A particle in a polyiamond of 16 triangles

·· ▼A ▲B ·· ▲C ▼D ··
▼E ▲F ▼G ▲H ▼I ▲J ▼K
·· ▼L ▲M ▼N ▲O ▼P ··

These equilateral triangles of side 1 are joined along their common edges. Bound the lowest eigenvalue λ₁ of the continuum −∇² with hard walls. How fast do the bounds converge?

Bounds are rounded outwards (lower ones down, upper ones up), and the tabulated levels μ are rounded down. Gaps and errors come from the printed numbers.

The area is 4√3, so Faber–Krahn gives λ₁ ≥ 2.622. Along the three lattice directions, chord lengths ℓ are at most (4, 3, 3) in H; (3, 3, 3) in N; (4, 3, 2) in G and I. Each chord costs at least π²/ℓ², |∇ψ|² is 2/3 of the three squared derivatives' sum, and no triangle, listed or not, has a smaller Σ1/ℓ² than the first, so λ₁ ≥ (2π²/3)(1/16 + 1/9 + 1/9) ≥ 1.873.

Crouzeix–Raviart functions are linear on each triangle and match only at edge midpoints. Their lowest level μ obeys μu = 16u − 4s, where s sums u over the other edges of an edge's two triangles. By Collatz–Wielandt, the largest s/u for any positive u on the 17 inner edges bounds μ from below:

edge | u | s | s/u ≤
AB | 12 | 37 | 3.084
BG | 37 | 12 + 46 + 63 = 121 | 3.271
CD | 12 | 37 | 3.084
CI | 37 | 12 + 63 + 46 = 121 | 3.271
EF | 23 | 46 + 27 = 73 | 3.174
FG | 46 | 37 + 23 + 27 + 63 = 150 | 3.261
FL | 27 | 23 + 46 + 19 = 88 | 3.260
GH | 63 | 37 + 46 + 63 + 60 = 206 | 3.270
HI | 63 | 37 + 63 + 60 + 46 = 206 | 3.270
HN | 60 | 63 + 63 + 35 + 35 = 196 | 3.267
IJ | 46 | 37 + 63 + 23 + 27 = 150 | 3.261
JK | 23 | 46 + 27 = 73 | 3.174
JP | 27 | 46 + 23 + 19 = 88 | 3.260
LM | 19 | 27 + 35 = 62 | 3.264
MN | 35 | 60 + 19 + 35 = 114 | 3.258
NO | 35 | 60 + 35 + 19 = 114 | 3.258
OP | 19 | 27 + 35 = 62 | 3.264

So μ ≥ 16 − 4×121/37 = 108/37, from BG and CI. Liu's bound 1/λ₁ ≤ 1/μ + (0.1893h)² allows for what such functions miss on triangles of side h. With h = 1 it gives λ₁ ≥ 2.642. From above, take a continuous piecewise linear ψ with these values on the lattice with h = 1/2, where dots lie on the wall:

     ·   ·   ·       ·   ·   ·
       ·   1   ·   ·   1   ·
 ·   ·   ·   6   ·   6   ·   ·   ·
   ·   4  11  15  15  11   4   ·
     ·   9  16  19  16   9   ·
       ·   8  12  12   8   ·
         ·   ·   ·   ·   ·

With Σψ² = 2249 and Σψψ′ = 5111 over neighbouring pairs, λ₁ ≤ 32(6747 − 5111)/(6747 + 5111) ≤ 4.415. On finer meshes, the same two methods give:

h | edges | μ | lower | upper | gap/upper | time
1/2 | 82 | 3.4824 | 3.377 | 4.408 | 23% | 9 ms
1/4 | 356 | 3.6982 | 3.6678 | 4.0373 | 9.2% | 20 ms
1/8 | 1480 | 3.78501 | 3.7770 | 3.9178 | 3.6% | 40 ms
1/16 | 6032 | 3.820527 | 3.81848 | 3.87471 | 1.5% | 0.3 s (also bounding λ₂ to λ₅)

Given λ₂ ≥ 7.18 from the last mesh, Lehmann–Goerisch with 1593 quartic functions narrows this to 3.84623 ≤ λ₁ ≤ 3.84651.

Against λ₁ ≈ 3.84637, halving h divides the lower bound's error by 2.63, 2.57 and 2.49 in turn, and the upper bound's by 2.94, 2.67 and 2.52. The widest corners are 300°, where ψ grows as r^(3/5), so the factor should tend to 2^(6/5) = 2.30 rather than 4.